Delsarte–Yudin bounds for 44 particles on the sphere S⁷ with the soft-core repulsion 1/(1 + (r/1.2)⁶)

N = 44 classical particles lie on the unit sphere in ℝ⁸, and r is the chord between two. The energy E sums 1/(1 + (r/1.2)⁶) over all 946 pairs, and E₀ is its minimum. Particles may coincide.

Bounds are rounded outwards (lower ones down, upper ones up). Gaps and the slack on the trial come from the printed bounds.

Write 1/(1 + (r/1.2)⁶) as f(t), with t = x·y = 1 − r²/2. The zonal polynomials of S⁷ are P₁ = t, P₂ = (8t² − 1)/7, P₃ = (10t³ − 3t)/7, P₄ = (40t⁴ − 20t² + 1)/21, P₅ = (56t⁵ − 40t³ + 5t)/21, … By the addition theorem, each structure factor S_k = 1 + (1/22) Σ_pairs P_k(t) is a sum of squares. For h = Σ c_k P_k,
E = 968 c₀ − 22 h(1) + Σ_pairs (f − h) + 22 Σ_(k≥1) c_k S_k,
so E₀ ≥ 968 c₀ − 22 h(1) if h ≤ f and c₁, c₂, … ≥ 0. Numerically f = 0.344 + 0.627 P₁ + 0.411 P₂ − 0.0569 P₃ − 0.290 P₄ − 0.184 P₅ + 0.0172 P₆ + … The negative P₃ term rules out h = f.

Linear programs find h, and interval arithmetic proves h ≤ f. The dual optimum (uncertified) gives a particle w partners at each contact point t, and its first negative S_k shows the least degree worth trying next.
degree | t (w) with w ≥ 0.01 | f(t) | lower bound | next S_k ≤ −0.002 (k ≤ 14) | seconds
1 | −0.023 (43) | 0.259 | 244.4 | S₂ = −5.1 | 0.03
2 | −0.125 (39.1), 1 (3.9) | 0.208, 1 | 264.267 | – | 0.05

The best of 300 descents puts the particles on 9 sites, to within r = 0.02: 1 site holding 6, 6 sites holding 5 and 2 sites holding 4. Pairs of sites lie at t = −0.153 (×6), −0.130 (×15), −0.129 (×2), −0.106 (×12), −0.081 (×1). Its S_k start 0.0058, 0.11, 7.0, 6.2, 3.9, 4.6. Its verified energy gives 264.267 ≤ E₀ ≤ 264.899. Random positions average 325.13, so the correlation energy (the amount that the upper bound saves) is 60.23. Relative to the correlation energy, the gap is 34% at degree 1 and 1.0% at 2.

A short certificate is exactly
h = 0.29569 + 0.4978 P₁ + 0.2065 P₂,
with h ≤ f proved on 13 subintervals. It has h(1) = 0.99999 against f(1) = 1, so E₀ ≥ 264.228. Its slack on the trial is 0.671. From unrounded values, the S_k supply 82.2% of that, including S₁ (9.6%) and S₂ (72.6%). The table shares out the rest, assigning the trial's pairs to the nearest local minimum of f − h.
t | P₁, P₂ | f | h | pairs | share of slack
−1 | −1, 1 | 0.04458 | 0.00439 | 0 | 0%
−0.125 | −0.125, −0.125 | 0.20770 | 0.20765 | 859 | 17.7%
1 | 1, 1 | 1.00000 | 0.99999 | 87 | 0.1%

The same h gives E₀ ≥ 0.147845N² − 0.499995N for every N.
N | lower | trial's sites × occupancy | upper
42 | 239.798 | 6×5 + 3×4 | 240.265
43 | 251.86 | 2×5 + 6×4 + 1×3 + 2×2 + 2×1 | 256.85
44 | 264.228 | 1×6 + 6×5 + 2×4 | 264.899
45 | 276.88 | 4×5 + 4×4 + 2×3 + 3×1 | 282.40
46 | 289.84 | 4×6 + 1×5 + 4×4 + 1×1 | 292.36

Must particles come close? If all pairs have r ≥ r₀, h ≤ f is only needed there, and degree 14 gives E ≥ 264.371 for r₀ = 0.05, E ≥ 264.685 for r₀ = 0.1 and E ≥ 265.97 for r₀ = 0.2. The last exceeds the upper bound, so every ground state has a pair with r < 0.2.